Relaxation rate of a kinetically constrained spin chain

In equilibrium the sites of an infinite chain independently hold 0 or 1, with probabilities 1/3 and 2/3. Site i is redrawn at rate 1 in the surroundings ·01, ·11 and at rate 2 in the surroundings ·00 (the dot is site i), and is frozen otherwise. Bound the generator's gap Δ.

All bounds are rounded outwards (lower ones down, upper ones up). The percentage width comes from the printed bounds, as does the percentage after “at least”, which is rounded down.

Minus the generator is H = Σhᵢ, where hᵢ = g(1 − average over site i), and the rate g depends on the context, which is written with a dot for that site. A site with 11 on its right is always mobile, so that string can spread to free any site, and only constants are invariant.

On 2 free sites (in parentheses) between fixed ones, the nonzero blocks of H are
(00,01,10,11)00: [[8,−4,−4,0], [−2,2,0,0], [−2,0,6,−4], [0,0,−2,2]]/3, characteristic polynomial x(x − 2)(3x² − 12x + 4), eigenvalues 0, (6 − 2√6)/3, 2, (6 + 2√6)/3
(00,01,10,11)01: [[6,−2,−4,0], [−1,1,0,0], [−2,0,4,−2], [0,0,−1,1]]/3, characteristic polynomial x(x − 1)(3x² − 9x + 2), eigenvalues 0, (9 − √57)/6, 1, (9 + √57)/6
(00,10)10 (and 1 more with this spectrum): [[2,−2], [−1,1]]/3, eigenvalues 0, 1
(00,01,10,11)11: [[4,−2,−2,0], [−1,3,0,−2], [−1,0,3,−2], [0,−1,−1,2]]/3, eigenvalues 0, 1 (×2), 2

On 3 free sites, the slowest blocks of H are
(000,001,010,011,100,101,110,111)00: [[12,−4,−4,0,−4,0,0,0], [−2,4,0,0,0,−2,0,0], [−2,0,6,−4,0,0,0,0], [0,0,−2,4,0,0,0,−2], [−2,0,0,0,10,−4,−4,0], [0,−1,0,0,−2,3,0,0], [0,0,0,0,−2,0,6,−4], [0,0,0,−1,0,0,−2,3]]/3, characteristic polynomial x(x − 2)(3x² − 12x + 4)(27x⁴ − 270x³ + 855x² − 1020x + 388), eigenvalues 0, (6 − 2√6)/3, 0.741, 1.42, 2, …
(000,001,010,011,100,101,110,111)01: [[10,−2,−4,0,−4,0,0,0], [−1,3,0,0,0,−2,0,0], [−2,0,4,−2,0,0,0,0], [0,0,−1,3,0,0,0,−2], [−2,0,0,0,8,−2,−4,0], [0,−1,0,0,−1,2,0,0], [0,0,0,0,−2,0,4,−2], [0,0,0,−1,0,0,−1,2]]/3, characteristic polynomial x(x − 1)(3x² − 9x + 2)(27x⁴ − 216x³ + 540x² − 528x + 172), eigenvalues 0, (9 − √57)/6, 0.689, 1, 1.26, …
(000,010,100,110)10: [[6,−2,−4,0], [−1,1,0,0], [−2,0,4,−2], [0,0,−1,1]]/3, characteristic polynomial x(x − 1)(3x² − 9x + 2), eigenvalues 0, (9 − √57)/6, 1, (9 + √57)/6

A short certificate, checked exactly, is M = 0.32{h₁,h₂} + 0.44{h₂,h₃} + 0.24{h₃,h₄} + 0.55{h₁,h₃} + 0.45{h₂,h₄} + {h₁,h₄} + ΣᵢΣ_P aᵢ(P) g(P) Pᵢ ≥ 0, where h = Σg(P) P, with one projector P for each context:
context | g | a₁, a₂, a₃, a₄ | g − Σa
·00 | 2 | 0.35, 0.58, 0.55, 0.29 | 0.23
·01 | 1 | −0.12, 0.3, 0.45, 0.14 | 0.23
·11 | 1 | 0.38, 0.23, 0.1, 0.06 | 0.23
The anticommutators have total weight 1 at each distance up to 3, as in H², and farther terms commute and have products ≥ 0. So the translates of M add up to at most H² − 0.23H, and Δ ≥ 0.23.

Upper bounds. A test function Σₓe^(ikx)uₓ gives Δ ≤ f/S, its Dirichlet form over its variance, per site. Below, [w] is 1 where the string w occurs and 0 elsewhere. For u = [010] at k = π, f sums probability × rate × |change|² over one direction of each move that contributes: 0(1→0)00 2/81 × 2/3 × 1; 0(1→0)01 4/81 × 1/3 × 1; 01(1→0)00 4/243 × 2/3 × 1; 01(1→0)01 8/243 × 1/3 × 1; 01(1→0)11 16/243 × 1/3 × 1. S is the Fourier sum of the covariances at all distances, and both come from unrounded values. The best few distinct bounds from each length of string, with k the best multiple of π/2 or π/3 for each u:
u | mean | covariance at distance 0, 1, … | k | S | f | Δ ≤
[0] | 1/3 | 2/9 | 0 | 2/9 | 16/81 | 8/9
[01] | 2/9 | 14/81, −4/81 | π | 22/81 | 56/243 | 28/33
[11] | 4/9 | 20/81, 8/81 | 0 | 4/9 | 88/243 | 22/27
[010] | 2/27 | 50/729, −4/729, 8/729 | π | 74/729 | 56/729 | 28/37
[110] | 4/27 | 92/729, −16/729, −16/729 | π/3 | 92/729 | 80/729 | 20/23
[0101] | 4/81 | 308/6561, −16/6561, 56/6561, −16/6561 | π | 484/6561 | 44/729 | 9/11
[01010] | 4/243 | 956/59049, −16/59049, 200/59049, −16/59049, … | π | 1484/59049 | 164/6561 | 369/371
[010101] | 8/729 | 0.0109, −64/531441, 0.00232, −64/531441, … | π | 0.0171 | 0.0191 | 1.12
Optimizing u on 2, 3, 7, 9 sites (2, 4, 64, 256 parameters, 0.3 s) gives Δ ≤ 0.807, 0.637, 0.5801, 0.57946.

Lower bounds. Let εₘ be the least nonzero level of m consecutive terms with the worst fixed boundary. Terms more than 2 apart commute, so their products are ≥ 0, and ‖h‖ ≤ 2. Squaring the block and adding its translates, as Knabe did, then gives Δ ≥ (mεₘ − 2² × 2)/(m − 2), which no length below makes positive. More flexibly, a semidefinite program makes Σᵢⱼhᵢhⱼ/(m − |i − j|) − γΣhᵢ/m + Y⊗1 − 1⊗Y ≥ 0 on the block, where Y acts on the excited states of m − 1 terms, within each class of strings that they connect. Over all translates Y cancels and only distant products are missing, so H² ≥ γH and Δ ≥ γ.
m | largest matrix | εₘ ≥ | that boundary | unknowns in Y | γ | seconds
3 | 8 | 0.2416 | …01 | 20 | 0.325 | 0.02
4 | 16 | 0.2416 | …01 | 96 | 0.479 | 0.03
5 | 32 | 0.2416 | …01 | 416 | 0.560 | 0.08
6 | 64 | 0.2416 | …01 | 1728 | 0.5754 | 1
7 | 128 | 0.2416 | …01 | 7040 | 0.57864 | 38
8 | 256 | 0.2416 | …01 | – | not run | 0.09

What mattered at m = 6. Each version of that inequality is limited by a worst block state (uncertified), whose products at distance 0, 1, … add up to about the best γ, in units of its energy. With Y = 0 it has ≈0, ≈0, ≈0, 17, 50, 33% of its energy on successive terms (averaged over degenerate states), whereas Y forces equal shares.
version | % of its energy in the leading contexts | products by distance | γ
Y = 0 | ·01: 67, ·00: 33 | 1.3303, −1.3034, ≈0, ≈0, ≈0, ≈0 | 0.0269
no products beyond distance 2 | ·01: 46, ·00: 38, ·11: 16 | 1.382, −0.804, −0.191 | 0.386
full | ·11: 42, ·01: 31, ·00: 27 | 1.269, −0.436, −0.308, 0.032, 0.016, 0.002 | 0.5754

So 0.57864 ≤ Δ ≤ 0.57946, a width of 0.14% of the upper bound. The level ε₈ ≤ 0.2417, with ≈0, ≈0, ≈0, ≈0, ≈0, 15, 50, 35% of its energy on successive terms (averaged over its degenerate states), lies at least 58% below Δ: the ends put it inside the bulk gap.